³⁴S in the d5/2–s1/2–d3/2 shell model with a Gaussian force, spin 0

³⁴S is modelled as eight protons and ten neutrons outside an inert ¹⁶O core, in the finite basis of the orbits 0d5/2, 1s1/2 and 0d3/2 at ε = 0, 0.9 and 5.1 MeV. They interact only through the force v exp(−r₁₂²/(0.8 b)²), for oscillator orbitals of length b, with v = −48, −32, 0 and 0 MeV in triplet-even, singlet-even, triplet-odd and singlet-odd states. Bound E, the lowest of the 216 levels with spin I = 0.

Bounds are rounded outwards (lower ones down, upper ones up). Gaps come from the printed numbers, and each set of other percentages is rounded to sum to 100%, counting any unlisted rest.

Diagonal elements of the interaction V, in MeV:
d5/2–d5/2, J = 0…5: −1.87, −1.59, −0.57, −1.15, −0.30, −2.24
d5/2–s1/2, J = 2, 3: −0.83, −2.08 (T = 0) and −0.83, 0 (T = 1)
d5/2–d3/2, J = 1…4: −3.49, −1.78, −0.99, −2.24 (T = 0) and 0, −0.28, 0, −1.19 (T = 1)
s1/2–s1/2, J = 0, 1: −1.65, −2.47
s1/2–d3/2, J = 1, 2: −2.08, −1.25 (T = 0) and 0, −0.56 (T = 1)
d3/2–d3/2, J = 0…3: −1.25, −1.37, −0.33, −1.87
Between J = 0 pairs in d5/2, s1/2, d3/2, V ≈ [−1.87, −0.61, −1.53; −0.61, −1.65, −0.49; −1.53, −0.49, −1.25].

Average over all determinants of protons (d5/2)⁶ (s1/2)², neutrons (d5/2)⁶ (s1/2)² (d3/2)². Pair counts times means of the unrounded V, isospin 0 then 1, are 21·(−1.7831) + 45·(−0.4932) for d5/2–d5/2, 12·(−1.5622) + 36·(−0.3472) for d5/2–s1/2, 6·(−1.9360) + 18·(−0.5072) for d5/2–d3/2, 3·(−2.4696) + 3·(−1.6464) for s1/2–s1/2, 2·(−1.5622) + 6·(−0.3472) for s1/2–d3/2 and 1·(−0.4838) for d3/2–d3/2. With Σε = 13.8, this centroid, taken without regard to spin, is −115.87.

H is the sum over 153 pairs of V + (ε₁ + ε₂)/17, whose lowest eigenvalues, with their (J, T), are at least −4.968 (1, 0), −3.256 (0, 1), −3.014 (3, 0), −2.835 (2, 0), −2.718 (1, 0), −2.241 (5, 0), −1.941 (4, 0) and −1.879 (2, 1). So E ≥ 153·(−4.968) ≥ −760.11. By Yang's bound one pair state holds at most 18·8/(2·24) = 3 pairs, so filling the multiplets gives E ≥ 9·(−4.968) + 9·(−3.256) + 21·(−3.014) + 15·(−2.835) + 9·(−2.718) + 33·(−2.241) + 27·(−1.941) + 30·(−1.879) ≥ −387.03.

Minimizing ⟨H⟩ over two-body density matrices that obey necessary conditions gives a lower bound. Coupled to good angular momentum, the matrix has 63 entries, with ⟨I²⟩ = 0 and ⟨T²⟩ ≥ 2. D, Q and G require ⟨O†O⟩ ≥ 0 for O = aa, a†a† and a†a, and T1 and T2 require ⟨O†O + OO†⟩ ≥ 0 for a†a†a† and a†a†a, in blocks labelled by the rank and isospin of O. Where a row's optimum clearly violates a block not yet imposed, one is named. The last row gives up isospin averaging, to fix exactly Z = 8 valence protons.
conditions | blocks, largest size | E ≥ | gap | violated eigenvalue | time
D | 10, 5 | −410.25 | 9982% | G(2, 0): −8.0 | 30 ms
DQ | 20, 5 | −133.71 | 511% | G(1, 0): −0.60 | 50 ms
DG | 22, 8 | −123.25 | 153% | Q(2, 0): −0.18 | 0.1 s
DQG | 32, 8 | −120.72 | 66% | T2(3/2, 1/2): −0.11 | 0.1 s
+T1 | 45, 22 | −120.62 | 63% | T2(3/2, 1/2): −0.066 | 0.3 s
+T2 | 60, 66 | −119.41 | 21% | – | 1 s
+sharp Z | 64, 130 | −119.00 | 7.2% | – | 26 s
From above, diagonalization (4,206 states, 0.8 s) gives −118.79. So −119.00 ≤ E ≤ −118.79 MeV, with the lower bound from the +sharp Z row, whose own certificate isn't printed. Gaps to that upper bound are shares of 2.92 MeV, the trial state's gain below the centroid.

In the trial state, the DQG certificate's squares make up its gap of 1.93 MeV (G 74%, Q 26%). Of its 12 G blocks, these matter most. Listed, from unrounded values, are the lowest eigenvalue at the DQ optimum, the MeV lost if the block is dropped, its squares' value in the trial state, and the main transitions in its leading square (where that is well determined).
block | eigenvalue | loss | value | transitions
(1, 0) | −0.60 | 2.8 | 0.06 | –
(1, 1) | −0.18 | 1.2 | 0.83 | 54% d3/2→d5/2, 23% d5/2→d5/2, 13% s1/2→s1/2
(3, 0) | −0.45 | 0.94 | 0.16 | 44% d5/2→d5/2, 37% d3/2→d5/2, 16% d3/2→d3/2
(2, 0) | −0.58 | 0.84 | 0.24 | 46% d3/2→d5/2, 34% d3/2→s1/2, 6% d5/2→s1/2
(2, 1) | −0.15 | 0.16 | 0.12 | 28% d3/2→s1/2, 28% d3/2→d5/2, 25% s1/2→d5/2
(0, 1) | −0.26 | 0.0087 | 0.02 | 99% d5/2→d5/2

The orbits' occupations (uncertified), and the number of pairs in the fullest J = 0 isotriplet:
optimum | d5/2 | s1/2 | d3/2 | pairs
DQ | 9.70 | 3.29 | 5.01 | 5.36
DQG | 11.23 | 3.62 | 3.14 | 3.15
+T1 | 11.05 | 3.63 | 3.32 | 3.09
+T2 | 11.33 | 3.77 | 2.90 | 3.05
diagonalization | 11.59 | 3.87 | 2.53 | 3.07

The lowest level of each of these spins, with the same H, has these two lower bounds and upper bound:
I | DQG | +T2, proton number fixed exactly | E ≤
0 | −120.72 | −119.00 | −118.79
2 | −120.19 | −118.44 | −117.21
4 | −118.90 | −116.80 | −115.09
6 | −116.72 | −113.98 | −112.61
8 | −113.13 | −109.93 | −108.93
10 | −107.74 | −104.50 | −104.49
Above the I = 0 level, I = 2 lies at 0.35 to 1.79, I = 4 lies at 1.99 to 3.91 and I = 6 lies at 4.81 to 6.39 MeV, and I = 8 and 10 lie above it too.